Effective mass along ∇x from the ground state's density, in a face-centred cubic lattice with space group F4₁32

In the infinite continuum, H = −∇² + (∇²√ρ)/√ρ has ground state √ρ, where

ρ = 1 + 0.25 C₁ + 0.04 C₂ − 0.15 C₃
C₁ = cos x cos y cos z + sin x sin y sin z
C₂ = cos(2x + 2y) + cos(2x − 2y) + cyclic
C₃ = cos 4x cos 2y − cos 4x cos 2z + cyclic

For small k along ∇x the lowest band is φ|k|². Bound φ = m/m*, which is also a mean-field condensate's superfluid fraction at this density. “+ cyclic” adds the two images, under x → y → z → x, of all the terms before it in its sum.

Bounds are rounded outwards (lower ones down, upper ones up). Percentages come from the printed numbers.

For periodic u, the state √ρ exp(iκ(x + u)) has energy κ²J, where J = ⟨ρ|∇(x + u)|²⟩ is a mean over the cell. The best u is exact to order κ², so φ = min J. Subdividing the cell proves 0.31 ≤ ρ ≤ 1.53, so φ ≥ 0.31. By Cauchy–Schwarz, any conserved current also gives a lower bound. A uniform one gives φ ≥ 1/⟨1/ρ⟩ ≥ 0.92, and straight streamlines (Leggett) the mean of each line's harmonic mean, φ ≥ 0.94. At fixed x, ρ averages to 1, so no u(x) improves on φ ≤ 1.

Any u has a residual r = ∇·ρ∇(x + u), and correcting it would lower J by exactly ⟨r (−∇·ρ∇)⁻¹ r⟩. Replacing ρ there by its extremes puts the minimum between J − R/0.31 and J − R/1.53, where R = ⟨r (−∇²)⁻¹ r⟩. These 22 waves are needed, with −∇²f = tf:

wave | t | mean square
f₁ = cos x sin y sin z − sin x cos y cos z | 3 | 1/4
f₂ = sin 2x cos 2y + sin 2x cos 2z | 8 | 1/2
f₃ = sin 4x cos 2y − sin 4x cos 2z | 20 | 1/2
f₄ = sin 2x cos 4y − sin 2x cos 4z | 20 | 1/2
f₅ = cos 3x sin 3y sin z − sin 3x cos y cos 3z | 19 | 1/4
f₆ = sin 3x cos 3y cos z − cos 3x sin y sin 3z | 19 | 1/4
f₇ = sin 4x cos 2y cos 2z | 24 | 1/8
f₈ = sin 2x cos 4y cos 2z + sin 2x cos 2y cos 4z | 24 | 1/4
f₉ = sin 4x cos 4y + sin 4x cos 4z | 32 | 1/2
f₁₀ = cos 5x sin 3y sin z + sin 5x cos y cos 3z | 35 | 1/4
f₁₁ = sin 5x cos 3y cos z + cos 5x sin y sin 3z | 35 | 1/4
f₁₂ = sin 4x cos 4y cos 2z − sin 4x cos 2y cos 4z | 36 | 1/4
f₁₃ = sin 6x cos 2y + sin 6x cos 2z | 40 | 1/2
f₁₄ = sin 2x cos 6y + sin 2x cos 6z | 40 | 1/2
f₁₅ = sin 4x cos 4y cos 4z | 48 | 1/8
f₁₆ = sin 6x cos 4y − sin 6x cos 4z | 52 | 1/2
f₁₇ = sin 6x cos 4y cos 2z + sin 6x cos 2y cos 4z | 56 | 1/4
f₁₈ = sin 4x cos 6y cos 2z + sin 4x cos 2y cos 6z | 56 | 1/4
f₁₉ = sin 8x | 64 | 1/2
f₂₀ = sin 8x cos 2y cos 2z | 72 | 1/8
f₂₁ = sin 6x cos 6y + sin 6x cos 6z | 72 | 1/2
f₂₂ = sin 8x cos 4y + sin 8x cos 4z | 80 | 1/2

∇x·∇C₁ = f₁, ∇x·∇C₂ = −4 f₂ and ∇x·∇C₃ = −4 f₃ + 2 f₄. So u = 0 has r = 0.25 f₁ − 0.16 f₂ + 0.6 f₃ − 0.3 f₄ and R = 0.25²×(1/4)/3 + 0.16²×(1/2)/8 + 0.6²×(1/2)/20 + 0.3²×(1/2)/20 ≈ 0.01806, giving 0.941 ≤ φ ≤ 0.989. Next vary u in f₃.

−∇·(C₁∇f₃) = (9/2) f₅ + (9/2) f₆ − (13/2) f₁₀ + (13/2) f₁₁
−∇·(C₂∇f₃) = −16 f₃ + 8 f₄ + 24 f₁₂ + 16 f₁₆
−∇·(C₃∇f₃) = −f₂ + 12 f₇ + 6 f₈ − 8 f₉ − 5 f₁₃ − 5 f₁₄ − 24 f₁₅ + 14 f₁₇ + 14 f₁₈ + 16 f₁₉ − 36 f₂₀ − 9 f₂₁ + 10 f₂₂

With coefficient c₃, J = 1 − 0.6 c₃ + 9.68 c₃². Near its minimum, u = 0.031 f₃ has J ≈ 0.9907 and
r = 0.25 f₁ − 0.16465 f₂ − 0.00016 f₃ − 0.30992 f₄ − 0.034875 f₅ − 0.034875 f₆ + 0.0558 f₇ + 0.0279 f₈ − 0.0372 f₉ + 0.050375 f₁₀ − 0.050375 f₁₁ − 0.02976 f₁₂ − 0.02325 f₁₃ − 0.02325 f₁₄ − 0.1116 f₁₅ − 0.01984 f₁₆ + 0.0651 f₁₇ + 0.0651 f₁₈ + 0.0744 f₁₉ − 0.1674 f₂₀ − 0.04185 f₂₁ + 0.0465 f₂₂.
Then R ≈ 0.00963 (its largest parts being 54% from f₁, 25% from f₄ and 18% from f₂), so 0.959 ≤ φ ≤ 0.985. The best u has the symmetry of ∇x·∇ρ, and all such waves up to a cutoff give:

symmetrized waves in u | J ≤ | φ ≥ | φ ≤ | width/(1 − φ) | time
13 with t ≤ 20 | 0.9818 | 0.9800 | 0.9814 | 7.4% | 1 ms
30 with t ≤ 36 | 0.98150 | 0.98039 | 0.98128 | 4.7% | 9 ms
68 with t ≤ 67 | 0.98124 | 0.98078 | 0.98115 | 2.0% | 2 ms
152 with t ≤ 108 | 0.981086 | 0.981036 | 0.981076 | 0.21% | 15 ms
338 with t ≤ 187 | 0.9810658 | 0.9810630 | 0.9810653 | 0.012% | 25 ms

So 1.0193001 ≤ m*/m ≤ 1.0193026. Second order in ρ − 1 gives 1 − 0.01806, which is provably too high, by about 4.6% of 1 − φ.

Changing the modulation gives:

ρ | second order | certified φ
1 + 0.125 C₁ + 0.02 C₂ − 0.075 C₃ | 0.9955 | [0.9954, 0.9955]
1 + 0.04 C₂ − 0.15 C₃ | 0.9872 | [0.9860, 0.9861]
1 + 0.25 C₁ − 0.15 C₃ | 0.9835 | [0.9829, 0.9830]
1 + 0.25 C₁ + 0.04 C₂ | 0.9932 | [0.9935, 0.9936]